An electron in a quarter disc with a harmonic potential: local-energy bounds

In effective atomic units, H = −½∇² + 0.125r² acts in the 2D continuum region r < 3, 0 < φ < π/2, with ψ = 0 at r = 3 and ψ = 0 on the flat part of the boundary. Bound E, the lowest level with the angular factor sin 2φ, from both sides. Levels are counted within that sector.

Bounds, including intermediate ones, are rounded outwards (lower ones down, upper ones up). Gaps and shortfalls come from the printed numbers.

Since 0.125r² ≥ 0, and the lowest level without it is at least 1.465, E ≥ 1.465.

The angular factor is an eigenfunction of the angular Laplacian with eigenvalue −4. Put r = 3x and write the radial function as r² f(x). On 0 < x < 1,
  Hf = [−4x f″ − 20f′ + 81x³ f]/(72x).
The boundary condition is f(1) = 0. If f > 0 inside, E lies between the extremes of the local energy e = Hf/f (Barta). For e to stay finite, f needs f′(0) = 0 and f″(1) = −5f′(1).

Degree 3 allows:
  f = (1 − x)(3 + 3x − 4x²) = 3 − 7x² + 4x³,
  f′ = −14x + 12x²,
  f″ = −14 + 24x,
  72x·Hf = 336x − 336x² + 243x³ − 567x⁵ + 324x⁶,
  e = (112 + 81x² + 81x³ − 108x⁴)/(72 + 72x − 96x²).
Expand both polynomials in x^j(1 − x)^(4 − j):
j | numerator | denominator | ratio
0 | 112 | 72 | 1.56
1 | 448 | 360 | 1.24
2 | 753 | 552 | 1.36
3 | 691 | 312 | 2.21
4 | 166 | 48 | 3.46
The denominators are positive, so f has no other zero and e is a weighted mean of the ratios. Rows 1 and 4 prove 1.24 ≤ E ≤ 3.46.

Degree 6 does better:
  f = (1 − x)(11 + 11x − 21x² − 23x³ + 40x⁴ − 14x⁵) = 11 − 32x² − 2x³ + 63x⁴ − 54x⁵ + 14x⁶,
  f′ = −64x − 6x² + 252x³ − 270x⁴ + 84x⁵,
  f″ = −64 − 12x + 756x² − 1080x³ + 420x⁴,
  72x·Hf = 1536x + 168x² − 7173x³ + 9720x⁴ − 5952x⁵ − 162x⁶ + 5103x⁷ − 4374x⁸ + 1134x⁹,
  e = (512 + 568x − 1823x² + 1417x³ − 567x⁴ − 621x⁵ + 1080x⁶ − 378x⁷)/(264 + 264x − 504x² − 552x³ + 960x⁴ − 336x⁵).
Expand both polynomials in x^j(1 − x)^(7 − j):
j | numerator | denominator | ratio
0 | 512 | 264 | 1.939
1 | 4152 | 2112 | 1.966
2 | 12337 | 6624 | 1.862
3 | 18742 | 10128 | 1.851
4 | 16151 | 8232 | 1.962
5 | 7222 | 3696 | 1.954
6 | 1682 | 912 | 1.844
7 | 188 | 96 | 1.958
Rows 6 and 1 prove 1.844 ≤ E ≤ 1.966. Subdivision sharpens that to 1.896 ≤ E ≤ 1.959, with e least near x = 0.39.

The next level in the sector is Δ ≈ 2.44 higher. Polynomials fitted to flatten e about a numerical solution's energy, checked exactly, give:
degree | lower | upper | gap/Δ | seconds
5 | 1.75 | 2.06 | 0.13 | 0.009
7 | 1.897 | 1.922 | 0.010 | 0.01
9 | 1.90902 | 1.91000 | 4.0e-4 | 0.01
11 | 1.909499 | 1.909528 | 1.2e-5 | 0.02
14 | 1.90951367 | 1.90951385 | 7.4e-8 | 0.03

At E ≈ 1.9095 the eigenfunction's series begins 1 − 2.86x² + 3.71x⁴, and f/11 begins 1 − 2.91x² − 0.182x³ + 5.73x⁴ − 4.91x⁵. The printed f of degree 6 has ⟨r⟩ ≈ 1.798, against 1.796 for the eigenfunction (both uncertified). Its bounds are 0.026 Δ apart, while its mean energy is only 7.3e-6 Δ above E (from unrounded values). The comparison bound falls short of the best upper bound by 0.18 Δ (potential's minimum).

Local-energy bounds on the same level as the outer wall moves:
outer wall's r | lower | upper
2.1 | 3.2139 | 3.2140
2.7 | 2.1732 | 2.1733
3 | 1.9095 | 1.9096
3.9 | 1.5685 | 1.5686